Certified correlations of the spin-½ Heisenberg sawtooth chain

Each cell n ∈ ℤ has spins aₙ and bₙ of length ½ (ħ = 1), and

H = Σₙ [aₙ·bₙ + bₙ·aₙ₊₁ + 0.5 aₙ·aₙ₊₁].

Bound the mean of O = bₙ·aₙ₊₂, averaged over n, in every ground state, and then other correlations.

Bounds are rounded outwards (lower ones down, upper ones up). Widths come from the printed bounds.

The spectrum of O runs from −0.75 to 0.25. A matrix-product state of bond dimension χ = 48 has energy at most U = −0.8011 per cell. A ground state of H is a trial state for H + tΣₙO, so if that operator's energy is at least L(t), then t⟨O⟩ ≥ L(t) − U.

For t = 0.5, that operator is the sum of the translates of

K = 0.8 a₁·b₁ + 0.2 a₂·b₂ + 0.85 b₁·a₂ + 0.15 b₂·a₃ + 0.2 a₁·a₂ + 0.3 a₂·a₃ + 0.5 b₁·a₃.

The sectors of K begin at −0.95205 for total spin ½, −0.732 for 3/2 and 0.75 for 5/2. So ⟨O⟩ ≥ (−0.953 + 0.8011)/0.5 ≥ −0.304.

For t = −0.25, take

K = 0.35 a₁·b₁ + 0.65 a₂·b₂ + 0.65 b₁·a₂ + 0.35 b₂·a₃ + 0.35 a₁·a₂ + 0.15 a₂·a₃ − 0.25 b₁·a₃.

The sectors of K begin at −0.807 for total spin ½, −0.633 for 3/2 and 0.5625 for 5/2. So ⟨O⟩ ≤ (−0.807 + 0.8011)/(−0.25) ≤ 0.024.

Averaged over translations, any state's density matrix on the consecutive sites a₁, b₁, a₂, b₂, a₃, b₃, a₄, b₄, a₅, b₅ (written a₁…b₅) has equal marginals on its first and last eight spins. Minimizing the energy over all such matrices, at round values of t picked with hindsight from the optimization below, gives:

t | L(t) | ⟨O⟩
−0.5 | −0.803 | ≤ 0.004
−0.2 | −0.7938 | ≤ −0.036
−0.1 | −0.8014 | ≤ 0.003
0.2 | −0.8464 | ≥ −0.227
0.5 | −0.914 | ≥ −0.226
1 | −1.070 | ≥ −0.269

With t optimized for each side, and shown rounded, the interval closes as follows. Each row rests on separate certificates, which are not printed. Widths are fractions of the operator's spectral range.

best cluster tried of each length, by L(0) | L(0) | best t (lower, upper) | ⟨O⟩ | width | time
a₁…a₃ | −0.836 | 0.58, −0.196 | −0.301 to −0.008 | 29% | 0.07 s
a₁…b₃ | −0.836 | 0.58, −0.195 | −0.301 to −0.009 | 29% | 0.09 s
a₁…a₄ | −0.821 | 0.40, −0.259 | −0.250 to −0.034 | 22% | 0.1 s
a₁…b₄ | −0.821 | 0.40, −0.264 | −0.250 to −0.034 | 22% | 0.2 s
a₁…a₅ | −0.814 | 0.32, −0.22 | −0.219 to −0.037 | 18% | 0.3 s
a₁…b₅ | −0.814 | 0.32, −0.22 | −0.219 to −0.037 | 18% | 0.8 s

Without any U, a₁…b₅ allows −0.75 to 0.25; with U = −0.37499 (χ = 1), −0.612 to 0.25; with U = −0.773 (χ = 2), −0.279 to 0.056; with U = −0.7994 (χ = 4), −0.224 to −0.029.

The same method bounds other means. The last two columns, from the density matrix that gives L(0) and from the trial state, are uncertified.

operator | spectral range | proved on a₁…b₅ | width | at L(0) | trial state
aₙ·bₙ | 1 | −0.662 to −0.205 | 46% | −0.448 | −0.438
bₙ·aₙ₊₁ | 1 | −0.662 to −0.205 | 46% | −0.448 | −0.440
aₙ·aₙ₊₁ | 1 | 0.110 to 0.201 | 9.1% | 0.165 | 0.155
bₙ·bₙ₊₁ | 1 | 0.110 to 0.201 | 9.1% | 0.165 | 0.155
aₙ·bₙ₊₁ | 1 | −0.219 to −0.037 | 18% | −0.137 | −0.114
bₙ·aₙ₊₂ | 1 | −0.219 to −0.037 | 18% | −0.137 | −0.115
aₙ·aₙ₊₂ | 1 | 0.037 to 0.155 | 12% | 0.100 | 0.076
bₙ·bₙ₊₂ | 1 | 0.037 to 0.155 | 12% | 0.100 | 0.075
aₙ·bₙ₊₂ | 1 | −0.191 to −0.014 | 18% | −0.110 | −0.067

These averages over n have consequences. The term 0.5 aₙ·aₙ₊₁ has a positive mean energy, at least 0.055.